The inverse-distance sum at H in hydrogen selenide from density matrices under an energy cap

Hydrogen selenide, H₂Se, lies in the yz plane, with z pointing from Se along the bisector of its two equal bonds. It has Se–H = 1.48 Å and ∠HSeH = 91°. Ĥ is the Coulomb Hamiltonian of 8 electrons (28 more are frozen) in 6 orbitals: 8a₁² 4b₂² 9a₁² 4b₁² of Hartree–Fock (RHF) in cc-pVDZ, and the 2 virtual combinations closest to the STO-3G space. Its rounded integrals define a finite-basis problem, not the continuum one. Energies are in mEh, with totals counted from E(RHF) = −2400.971 Eh. The Fock levels are 8a₁ −925 (77% on Se), 4b₂ −547 (53% on H), 9a₁ −474 (76% on Se), 4b₁ −356 (100% on Se), 5b₂ 288 (52% on Se) and 10a₁ 380 (54% on H). Percentages are uncertified weights of orbitals on sets of like atoms and, below, of vectors in excitations i → a of the RHF determinant (only the largest are listed).

ψ is the lowest of 37 ¹A₁ states (in C₂v), and A is the inverse-distance sum at H, Σ1/r over the active electrons, with r measured from the H nucleus, averaged over the 2 such atoms (in a₀⁻¹). Operators are projected on these states. Enclose ⟨A⟩ in ψ by semidefinite programs over the 135 elements of the one- and two-electron density matrices, given the electron number N, the spin S and an upper bound U on the energy. Bounds are rounded outwards. Widths are taken from the printed bounds; other table entries, intermediate steps and diagnostics use unrounded values.

The one-electron matrix of A has the rounded eigenvalues 0.266, 0.307, 0.352, 0.432, 0.738, 0.753. Filling the unrounded ones from either end with 4 pairs gives A₋ = 2.71 ≤ A ≤ A₊ = 4.56. Shell by shell, RHF gives 2×0.4401 (8a₁) + 2×0.5532 (4b₂) + 2×0.3991 (9a₁) + 2×0.3072 (4b₁) ≈ 3.399. Every state has ⟨O†O⟩ ≥ 0 for O ~ aa (D), a†a† (Q) and a†a (G), and ⟨O†O + OO†⟩ ≥ 0 for aaa (T1) and a†aa (T2). For O ~ a†a that keep its spin and spatial symmetry, the eigenstate ψ also obeys 4 Brillouin equations ⟨[Ĥ, O]⟩ = 0 (B) and, being the lowest, stability, ⟨[O†, [Ĥ, O]]⟩ ≥ 0 (St). So ⟨A⟩ lies between the extremes of A over all density matrices that pass these tests and have ⟨Ĥ⟩ ≤ U; no gap is needed. With U = −34.68, from full CI, verified dual solutions give these intervals, whose widths are in units of 0.00785, the distance from RHF's 3.39910 to the uncertified true 3.40695:
conditions | largest block | seconds | energy ≥ | ⟨A⟩ | width
D and occupations ≤ 2 | 10 | 0.054 | −1957 | [2.71, 4.56] | 240
DQ | 10 | 0.062 | −54 | [3.30, 3.52] | 28
DQG | 14 | 0.11 | −35.9 | [3.380, 3.434] | 6.9
DQG + B | 14 | 0.10 | −35.9 | [3.4039, 3.4113] | 0.94
DQG + T1 + T2 | 72 | 0.89 | −34.694 | [3.4042, 3.4097] | 0.70
DQG + T1 + T2 + B | 72 | 0.85 | −34.694 | [3.40659, 3.40732] | 0.093

B removes 86% of the DQG width. It cannot raise the energy bound, since the relaxed set is closed under orbital rotations. T1 and T2 take the distance from that bound to U from 1.22 to 0.014, for which a square-root law predicts a width of 0.054×√(0.014/1.22) ≈ 0.0058; it is 0.0055. Keeping occupations between 0 and 2, DQG + B gives [3.4034, 3.4125] without D, [3.401, 3.438] without Q and [3.398, 3.434] without G.

On states of this N and S, with the squares O†O sorted by O's spin, the DQG certificates read, with rounded multipliers, A − 3.380 ⪰ 0.0111(U − Ĥ) + squares, whose mean in ψ includes 53% from singlet G, 18% from triplet G and 16% from singlet Q; and 3.434 − A ⪰ 0.0112(U − Ĥ) + squares, whose mean in ψ includes 51% from singlet G, 20% from singlet Q and 16% from triplet G. DQG's extreme one-electron density matrices (uncertified) differ most in:
element | of A | at the minimum | in ψ | at the maximum
4b₂–5b₂ | 0.193 | −0.041 | −0.0001 | 0.039
9a₁–10a₁ | 0.149 | −0.010 | 0.020 | 0.052
8a₁–10a₁ | 0.084 | −0.018 | −0.009 | 0.003
9a₁ | 0.399 | 1.978 | 1.976 | 1.974
The minimum has |⟨[Ĥ, O]⟩| = 67 for the rotation of 4b₂ into 5b₂, and a violated doublet T2 condition, led by a†(5b₂) a(10a₁) a(4b₂). The maximum has |⟨[Ĥ, O]⟩| = 66 for the rotation of 4b₂ into 5b₂, and a violated doublet T2 condition, led by a†(5b₂) a(10a₁) a(4b₂).

Looser caps give these intervals, beside the extremes over genuine states under the same cap:
cap U | all ¹A₁ states (uncertified) | DQG | DQG + B | DQG + B + St
none | – | [2.71, 4.56] | [3.23, 4.45] | [3.30, 4.19]
0 (RHF) | [3.26, 3.55] | [3.26, 3.56] | [3.391, 3.439] | [3.391, 3.439]
−34.1 (CISD) | [3.388, 3.426] | [3.374, 3.440] | [3.4032, 3.4122] | [3.4032, 3.4122]
−34.68 (full CI) | [3.4045, 3.4094] | [3.380, 3.434] | [3.4039, 3.4113] | [3.4039, 3.4113]

Under the RHF and CISD caps, DQG + B gives a narrower interval than perfect knowledge of which density matrices belong to states would. With no cap, B and St leave 48% of DQG's interval, and B alone 66%. The RHF value, 3.399104, is first excluded by DQG + B, and DQG + T1 + T2 + B proves that correlation in this space raises ⟨A⟩ by 0.00748 to 0.00822 a₀⁻¹.